A band-filling lower bound for the Kondo lattice model on the CdSO₄ net at n = 1/3

Spin-½ electrons move on an infinite three-dimensional lattice with sites A and B in each cell. Each site i also has a localized spin ½, labelled i′. Each cell's bonds, with the far end's cell offset in brackets, are of two types:
  α: A–B, B–A(0,0,1)
  β: A–A(1,0,0), B–B(0,1,0)
Each site has four bonds.

  H = −Σ_bonds t T_ij + Σ_sites J_K S_i·S_i′,

with T_ij = Σ_σ (c†_iσ c_jσ + h.c.), n_i = n_i↑ + n_i↓ and S_i the spin at i. Here t = 1 and J_K = 6. There are n = 1/3 electrons per site, or 2/3 per cell, and e is the ground-state energy per site. How well does Pauli's principle for composite fermions bound e?

Bounds are rounded outwards (lower ones down, upper ones up). Gaps and percentages come from the printed numbers.

All sites are equivalent, so a ground state averaged over lattice symmetries and spin rotations has ⟨n_iσ⟩ = 1/6. Let F_i = (S_i′·σ)c_i, with σ the Pauli matrices, and y = S_i·S_i′. Summed over spin, c†F = 2y and F†F = (3/4)n_i − 2y. The mean anticommutators are 1 for c and 3/4 − 2⟨y⟩ for F, with no cross term, and ⟨y⟩ ≥ −1/4 makes the latter at most 5/4. For any μ and λ, H − (μ − 3λ/4)N is a quadratic form in (c, F), and each level ε of the hopping matrix gives it the block [[ε − μ, 1.5 + λ/2], [1.5 + λ/2, λ]]. Since 0 ≤ A†A ≤ {A, A†} for any sum A of these operators, the matching block of occupations lies between 0 and diag(1, 5/4). Its least energy f is the sum of the negative eigenvalues of that diagonal matrix times the form's block. They solve E² − τE + D = 0, with τ the product's trace and D its determinant. With both spins,
  e ≥ (1/3)μ − 0.25λ + 2 avg f(ε),
where avg is the mean over the levels.

At wave vector k the levels solve ε² + (2 cos k₁ + 2 cos k₂)ε − 2 − 2 cos k₃ + 2 cos(k₁ + k₂) + 2 cos(k₁ − k₂) = 0. Let w sum the products of t over the walks of j steps from A to each site. By j:
    1: 1 on A(−1,0,0), B(0,0,−1), B, A(1,0,0). Σw² = 4.
    2: 4 on A; 1 on A(−2,0,0), B(−1,0,−1), B(−1,0,0), B(0,−1,−1), B(0,−1,0), A(0,0,−1), A(0,0,1), B(0,1,−1), B(0,1,0), B(1,0,−1), B(1,0,0), A(2,0,0). Σw² = 28.
    3: 7 on 4 sites; 2 on 6 sites; 1 on 24 sites. Σw² = 244.
    4: 28 on A; 12 on A(0,0,−1), A(0,0,1); 11 on 8 sites; 10 on A(−2,0,0), A(2,0,0); 4 on 4 sites; 3 on 4 sites; 2 on 18 sites; 1 on 32 sites. Σw² = 2444.
    5: 62 on B(0,0,−1), B; 60 on A(−1,0,0), A(1,0,0); 30 on A(0,−1,0), A(0,1,0); 28 on 4 sites; 18 on 8 sites; 17 on 6 sites; 15 on 8 sites; 13 on A(−3,0,0), A(3,0,0); 6 on 4 sites; 4 on 16 sites; 3 on 20 sites; 2 on 14 sites; 1 on 40 sites. Σw² = 26964.
    6: 244 on A; 135 on A(0,0,−1), A(0,0,1); 124 on 8 sites; 103 on A(−2,0,0), A(2,0,0); 72 on 4 sites; 50 on 4 sites; 42 on 8 sites; 39 on 8 sites; 38 on A(0,−2,0), A(0,2,0); 25 on 16 sites; 24 on A(0,0,−2), A(0,0,2); 22 on 4 sites; 19 on 8 sites; 16 on A(−4,0,0), A(4,0,0); 8 on 4 sites; 6 on 32 sites; 5 on 4 sites; 4 on 20 sites; 3 on 20 sites; 2 on 10 sites; 1 on 48 sites. Σw² = 318700.
The moment M_j = avg ε^j is (−1)^j w at the start, and M_2j = Σw². So M_2 = 4, M_4 = 28, M_6 = 244 and M_8 = 2444, and odd ones vanish.

A site's |t| add up to 4, so x = ε/4 lies in [−1, 1], and any polynomial p(x) ≤ f there gives a bound. It suffices that p ≤ 0, p ≤ τ and p² − τp + D ≥ 0, which exact root isolation confirms. The mean of x^j is M_j/4^j, shown rounded where it is long.
  μ = −4.1, λ = 0.7: τ = ε + 4.975, D = 0.875ε − 0.690625, p = −0.798x² + 0.676x − 0.144, and −37/24 + 2(−0.144 − 0.798 × 0.25) gives e ≥ −2.2287.
  μ = −4.3, λ = 0.8: τ = ε + 5.3, D = ε − 0.2125, p = 0.158x⁴ + 0.242x³ − 0.817x² + 0.509x − 0.093, and −49/30 + 2(−0.093 − 0.817 × 0.25 + 0.158 × 0.10938) gives e ≥ −2.1933.
  μ = −4.4, λ = 0.9: τ = ε + 5.525, D = 1.125ε + 0.196875, p = −0.559x⁶ − 0.283x⁵ + 0.85x⁴ + 0.588x³ − 1.051x² + 0.374x − 0.041, and −203/120 + 2(−0.041 − 1.051 × 0.25 + 0.85 × 0.10938 − 0.559 × 61/1024) gives e ≥ −2.1799.
For the last, with each entry rounded from its exact value:
ε | τ | D | roots | f | p
−4 | 1.525 | −4.303 | −1.448, 2.973 | −1.448 | −1.480
−3 | 2.525 | −3.178 | −0.922, 3.447 | −0.922 | −0.924
−2 | 3.525 | −2.053 | −0.509, 4.034 | −0.509 | −0.511
−1 | 4.525 | −0.928 | −0.197, 4.722 | −0.197 | −0.206
0 | 5.525 | 0.197 | 0.036, 5.489 | 0 | −0.041
1 | 6.525 | 1.322 | 0.209, 6.316 | 0 | −0.001
2 | 7.525 | 2.447 | 0.341, 7.184 | 0 | −0.008
3 | 8.525 | 3.572 | 0.442, 8.083 | 0 | −0.001
4 | 9.525 | 4.697 | 0.522, 9.003 | 0 | −0.122

Upper bounds come from trial states. Uncorrelated sites, filled at random so as to minimize just the on-site terms, have energy −1.5. A Fermi sea among frozen local spins (a net spin of 0.33 per site) gives e ≤ −1.2712. Separate rods holding 5/8 of the bonds, in matrix-product states of bond dimension 120, give e ≤ −1.8894. A gap is the distance from a lower bound to −1.8894, relative to the energy −1.5 + 1.8894 = 0.3894 gained over the uncorrelated sites.

Higher degrees use longer walks:
highest degree allowed | μ | λ | lower bound | gap | seconds
2 | −4.1 | 0.7 | −2.2287 | 87% | 0.1
4 | −4.3 | 0.8 | −2.1933 | 78% | 0.1
6 | −4.4 | 0.9 | −2.1799 | 75% | 0.1
8 | −4.39 | 0.9 | −2.1727 | 73% | 0.2
12 | −4.39 | 0.91 | −2.1667 | 71% | 0.3
16 | −4.39 | 0.92 | −2.1641 | 71% | 0.3
24 | −4.41 | 0.94 | −2.1618 | 70% | 0.6

Bounding the two parts of H separately gives −0.9449 for the free band (at degree 24) and −1.5 for the on-site term, or −2.4449 together, a gap of 143%. The table's last row closes 51% of that. With λ = 0, which leaves out the identity for F†F, degree 24 gives −2.7280 in place of −2.1618.

Anderson's bound instead spreads one cell of H − μN over equivalent terms of an operator h on the sites A000 B000 A001 B010, numbered from 1, and takes its lowest level over all particle numbers. Sites are named by position, so B100 is site B of cell (1,0,0). The best weights, at μ = −5.68, round to
  h = −2(T_12 + T_23)/2 − 2 T_24 + 3.5(S_1·S_1′ + S_3·S_3′)/2 + 4.86 S_2·S_2′ + 3.64 S_4·S_4′ + 2.7(n_1 + n_3)/2 + 5.39 n_2 + 3.27 n_4.
With 0, 1, 2, … electrons the lowest levels are about 0.00, −0.912, −0.913, −0.80, 0.82, 3.51, 6.64, 12.79, 22.72. The proved minimum gives e ≥ [−0.9131 − 5.68 × 2/3]/2 ≥ −2.3499. A separate certificate, not shown, has less rounded coefficients, and its own minimum over all particle numbers gives −2.3496.
Below, J_K varies, and new upper bounds are from mean-field states or uncorrelated sites.
J_K | separate parts | degree 24 | cluster | upper bound
1.5 | −1.3199 | −1.1309 | −1.4752 | −0.9648
3 | −1.6949 | −1.4485 | −1.7172 | −1.0403
6 | −2.4449 | −2.1618 | −2.3496 | −1.8894
12 | −3.9449 | −3.6437 | −3.7461 | −3.0000
24 | −6.9449 | −6.6352 | −6.6702 | −6.0000
The cluster never beats the degree-24 bound here.

Result: −2.1618 ≤ e ≤ −1.8894, a gap of 70%. The lower bound comes from band filling at degree 24, by a separate certificate that is not shown.